Ground-state bootstrap of four capacitively coupled Josephson junctions

Superconducting islands 1, 2, 3 and 4 and the ground, 0, are joined by the junctions 1–0, 1–3 (area 0.5), 2–3 and 4–0. A junction of the default area, 1, has capacitance C and Josephson energy 6, in units of e²/2C. A further capacitance C joins each of 1–2, 2–3 and 3–4. H = 4nᵀc⁻¹n + V, where c is the capacitance matrix in units of C, nⱼ = −i ∂/∂φⱼ counts Cooper pairs, with no cut-off, and
  V = −6 cos φ₁ − 6 cos φ₄ − 3 cos(φ₁ − φ₃) − 6 cos(φ₂ − φ₃).
Bound the ground energy E₀ on both sides.

Bounds, including derived ones, are rounded outwards (lower ones down, upper ones up). Gaps and growth factors come from the printed numbers.

Here c = [2.5, −1, −0.5, 0; −1, 3, −2, 0; −0.5, −2, 3.5, −1; 0, 0, −1, 2], so the charging energy is (80n₁² + 128n₁n₂ + 112n₁n₃ + 56n₁n₄ + 116n₂² + 176n₂n₃ + 88n₂n₄ + 104n₃² + 104n₃n₄ + 80n₄²)/27. The ground state is invariant under (φ₁, φ₂, φ₃, φ₄) → (−φ₁, −φ₂, −φ₃, −φ₄). For an angle θ, write i[H, θ] = 2κm with [θ, m] = i, and V′ = i[m, V]. The stationarity of m sin tθ is the recursion 2κt⟨m cos tθ m⟩ = ⟨V′ sin tθ⟩ − ½κt³⟨cos tθ⟩. For instance, at t = 1:
  θ = φ₁: κ = 80/27, m = n₁ + 0.8n₂ + 0.7n₃ + 0.35n₄, V′ = 6 sin φ₁ + 2.1 sin φ₄ + 0.9 sin(φ₁ − φ₃) + 0.6 sin(φ₂ − φ₃)
    ⟨m cos θ m⟩ = (1620 − 800⟨cos φ₁⟩ + 243⟨cos φ₃⟩ − 1620⟨cos 2φ₁⟩ − 567⟨cos(φ₁ + φ₄)⟩ + 567⟨cos(φ₁ − φ₄)⟩ − 243⟨cos(2φ₁ − φ₃)⟩ − 162⟨cos(φ₁ + φ₂ − φ₃)⟩ + 162⟨cos(φ₁ − φ₂ + φ₃)⟩)/3200
  θ = φ₁ − φ₃: κ = 8/3, m = (n₁ − n₂ − 2n₃ − n₄)/3, V′ = 2 sin φ₁ − 2 sin φ₄ + 3 sin(φ₁ − φ₃) + 2 sin(φ₂ − φ₃)
    ⟨m cos θ m⟩ = (9 + 6⟨cos φ₃⟩ − 8⟨cos(φ₁ − φ₃)⟩ + 6⟨cos(φ₁ − φ₂)⟩ − 6⟨cos(2φ₁ − φ₃)⟩ + 6⟨cos(φ₁ − φ₃ + φ₄)⟩ − 6⟨cos(φ₁ − φ₃ − φ₄)⟩ − 9⟨cos(2φ₁ − 2φ₃)⟩ − 6⟨cos(φ₁ + φ₂ − 2φ₃)⟩)/32

For a real periodic F, H is the local energy ε = (H exp F)/exp F plus a positive form in the operators ∂ⱼ − ∂ⱼF. Take
  F = 0.8 cos φ₁ + 0.8 cos φ₄ + 0.5 cos(φ₁ − φ₃) + 1.1 cos(φ₂ − φ₃)
  ∂₁F = −0.8 sin φ₁ − 0.5 sin(φ₁ − φ₃)
  ∂₂F = −1.1 sin(φ₂ − φ₃)
  ∂₃F = 0.5 sin(φ₁ − φ₃) + 1.1 sin(φ₂ − φ₃)
  ∂₄F = −0.8 sin φ₄
  ε = (−4341 − 4900 cos φ₁ − 480 cos φ₃ − 4900 cos φ₄ + 1280 cos 2φ₁ + 896 cos(φ₁ + φ₄) − 896 cos(φ₁ − φ₄) − 2250 cos(φ₁ − φ₃) − 660 cos(φ₁ − φ₂) − 5680 cos(φ₂ − φ₃) + 1280 cos 2φ₄ + 480 cos(2φ₁ − φ₃) + 352 cos(φ₁ + φ₂ − φ₃) − 480 cos(φ₁ − φ₃ + φ₄) + 480 cos(φ₁ − φ₃ − φ₄) − 352 cos(φ₁ − φ₂ + φ₃) − 352 cos(φ₂ − φ₃ + φ₄) + 352 cos(φ₂ − φ₃ − φ₄) + 450 cos(2φ₁ − 2φ₃) + 660 cos(φ₁ + φ₂ − 2φ₃) + 1331 cos(2φ₂ − 2φ₃))/1350
A sum of squares proves ε ≥ −13.8, so E₀ ≥ −13.8.

At level L, an operator O combines products of up to L of V's exponentials, and of up to L − 1 with one nⱼ. Every state has ⟨O†O⟩ ≥ 0, and the ground state is stationary and has ⟨O†[H, O]⟩ ≥ 0 too. The least and greatest ⟨H⟩ that they allow bound E₀, by exactly checked semidefinite duals. The gap is from the lower bound to the best trial energy, relative to the zero-point energy, E₀ − min V ≈ 9.14.

L | operators | lower, from ⟨O†O⟩ alone | lower | upper | gap | seconds
1 | 13 | −12.90 | −12.68 | none | 0.090 | 0.1
2 | 77 | −11.956 | −11.892 | −9.24 | 0.0035 | 37

Trial states give E₀ ≤ −8.31 (a product state) and E₀ ≤ −11.860 (all |nⱼ| ≤ 6). With constraints left out at level 2:

restriction | lower | distance from the best trial energy grows by
⟨O†[H, O]⟩ ≥ 0 only at level 1, stationarity kept | −11.954 | ×2.9
no new operator uses φ₁ | −12.11 | ×7.8
no new operator uses φ₁ − φ₃ | −12.05 | ×5.9

The constraints bound other means too. The last two columns are uncertified.

mean of | certified at level 2, with ⟨H⟩ ≤ the trial energy | an optimum of ⟨O†O⟩ ≥ 0 at level 1 | product state
cos φ₁ | [0.741, 0.763] | 0.76 | 0.78
cos(φ₁ − φ₃) | [0.650, 0.704] | 0.70 | 0.55
cos(φ₂ − φ₃) | [0.809, 0.821] | 0.82 | 0.43
cos φ₄ | [0.741, 0.763] | 0.76 | 0.75

O = 0.4 sin φ₁ − 0.4 sin φ₄ − sin(φ₁ − φ₃) + 0.7 sin(φ₂ − φ₃) has zero mean, ⟨O[H, O]⟩ ≤ 1.5 and ⟨O²⟩ ≥ 0.419, so E₁ − E₀ ≤ 3.580 (diagonalization gives 2.358). The harmonic approximation min V + ½Σω, with min V ≈ −21 and ω ≈ 2.69, 4, 5.95, 6.93, gives −11.215, which is provably too high.